The order of the levels of a sum of two powers

In the continuum in three dimensions, H = −∇² + V(r) (ħ = 1, mass ½), with V(r) = r² + √r. A level's label starts with its number of radial nodes plus one. In what order do the lowest levels come, and how short a proof does each step have?

Bounds are rounded outwards (lower ones down, upper ones up), and each staircase's heights away from the curve that it bounds, sometimes with an extra margin. Gaps between levels come from the printed numbers.

At a fixed energy ε, the reduced radial function obeys w″ = Qw, with Q = ℓ(ℓ + 1)/r² + (V − ε). By Sturm's theorem its zeros count the sector's levels below ε, and raising Q can only remove zeros. So a staircase above Q can prove that one level is below ε, and a staircase below Q that the next is above. The table lists consecutive levels from a validated integration, with the running number of states, not counting spin. It then gives the uncertified kinetic energy, the gap to the next level, between the middles of their intervals and relative to the lower one's kinetic energy, a separating ε, and the fewest steps found for the two staircases, with at most 60 each and round radii.

level | E between | states | ⟨T⟩ | gap | ε | steps
1s | 4.025 and 4.026 | 1 | 1.63 | 133% | 5.1 | 5 + 2
1p | 6.200 and 6.201 | 4 | 2.65 | 77% | 7.2 | 8 + 6
2s | 8.2467 and 8.2468 | 5 | 3.66 | 2.1% | – | none found
1d | 8.3227 and 8.3228 | 10 | 3.67 | 55% | 9.3 | 8 + 7
2p | 10.3547 and 10.3548 | 13 | 4.67 | 1.4% | – | none found
1f | 10.4187 and 10.4188 | 20 | 4.68 | 42% | 11.4 | 8 + 8
3s | 12.3915 and 12.3916 | 21 | 5.68 | 0.92% | – | none found
2d | 12.4436 and 12.4437 | 26 | 5.68 | 0.97% | – | none found
1g | 12.4986 and 12.4987 | 35 | 5.69 | – | – | –

Three of these pairs of staircases are written out below. On a step of height ±k², let a be k times its length. Then y = w′/w becomes k(y + k tanh a)/(k + y tanh a) for +k², and k(y − k tan a)/(k + y tan a) for −k². w starts at zero, and the last step adds a zero if it's entered with y < −k. A wall is an infinitely high step, which starts w at zero or ends the count. Each row gives the radius where a step ends, its height (proved in interval arithmetic), a, the new y and the zeros so far. The proof itself uses unrounded a and y.

For 1p < 7.2, Q = 2/r² − 7.2 + √r + r², and a staircase above Q must give at least one zero:
r | height | a | y | zeros
0.3 | wall | – | ∞ | 0
0.56 | 15.67 | 1.029 | 5.117 | 0
0.81 | 0.24 | 0.1225 | 2.278 | 0
1.6 | −2.59 | 1.271 | −0.5257 | 0
1.95 | −1.47 | 0.4244 | −1.335 | 0
2.4 | 0.46 | 0.3052 | −2.718 | 0
3.4 | 6.38 | 2.526 | 3.592 | 1
∞ | wall | – | – | 1

For 2s > 7.2, Q = −7.2 + √r + r², and a staircase below Q must give at most one zero:
r | height | a | y | zeros
0.45 | −7.21 | 1.208 | 1.018 | 0
1.55 | −6.33 | 2.768 | 2.385 | 1
2 | −3.56 | 0.8491 | 0.09895 | 1
2.4 | −1.79 | 0.5352 | −0.6651 | 1
2.95 | 0.1 | 0.1739 | −0.9574 | 1
∞ | 3.21 | – | k ≈ 1.792 | 1

For 1d < 9.3, Q = 6/r² − 9.3 + √r + r², and a staircase above Q must give at least one zero:
r | height | a | y | zeros
0.57 | wall | – | ∞ | 0
0.91 | 10.25 | 1.089 | 4.020 | 0
1.2 | −0.27 | 0.1507 | 1.812 | 0
1.95 | −2.52 | 1.191 | −0.5600 | 0
2.25 | −1.55 | 0.3735 | −1.272 | 0
2.65 | 0.21 | 0.1833 | −2.394 | 0
3.4 | 4.63 | 1.614 | 14.72 | 1
∞ | wall | – | – | 1

For 2p > 9.3, Q = 2/r² − 9.3 + √r + r², and a staircase below Q must give at most one zero:
r | height | a | y | zeros
0.39 | 4.62 | 0.8383 | 3.138 | 0
0.64 | −3.21 | 0.4479 | 1.237 | 0
1.95 | −5.4 | 3.044 | 1.544 | 1
2.3 | −3.58 | 0.6622 | 0.04208 | 1
2.6 | −2.12 | 0.4368 | −0.6292 | 1
3 | −0.64 | 0.3200 | −1.210 | 1
∞ | 1.65 | – | k ≈ 1.285 | 1

For 1f < 11.4, Q = 12/r² − 11.4 + √r + r², and a staircase above Q must give at least one zero:
r | height | a | y | zeros
0.82 | wall | – | ∞ | 0
1.2 | 8.03 | 1.077 | 3.578 | 0
1.5 | −0.53 | 0.2184 | 1.634 | 0
2.2 | −2.59 | 1.127 | −0.5576 | 0
2.55 | −1.45 | 0.4215 | −1.385 | 0
2.95 | 0.4 | 0.2530 | −2.685 | 0
3.8 | 5.83 | 2.052 | 4.597 | 1
∞ | wall | – | – | 1

For 3s > 11.4, Q = −11.4 + √r + r², and a staircase below Q must give at most two zeros:
r | height | a | y | zeros
0.35 | −11.5 | 1.187 | 1.370 | 0
1.3 | −10.7 | 3.108 | 1.503 | 1
2.2 | −8.6 | 2.639 | 4.333 | 2
2.5 | −5.1 | 0.6775 | 0.9892 | 2
2.75 | −3.6 | 0.4743 | 0.01182 | 2
3 | −2.2 | 0.3708 | −0.5631 | 2
3.4 | −0.7 | 0.3347 | −1.115 | 2
∞ | 2 | – | k ≈ 1.414 | 2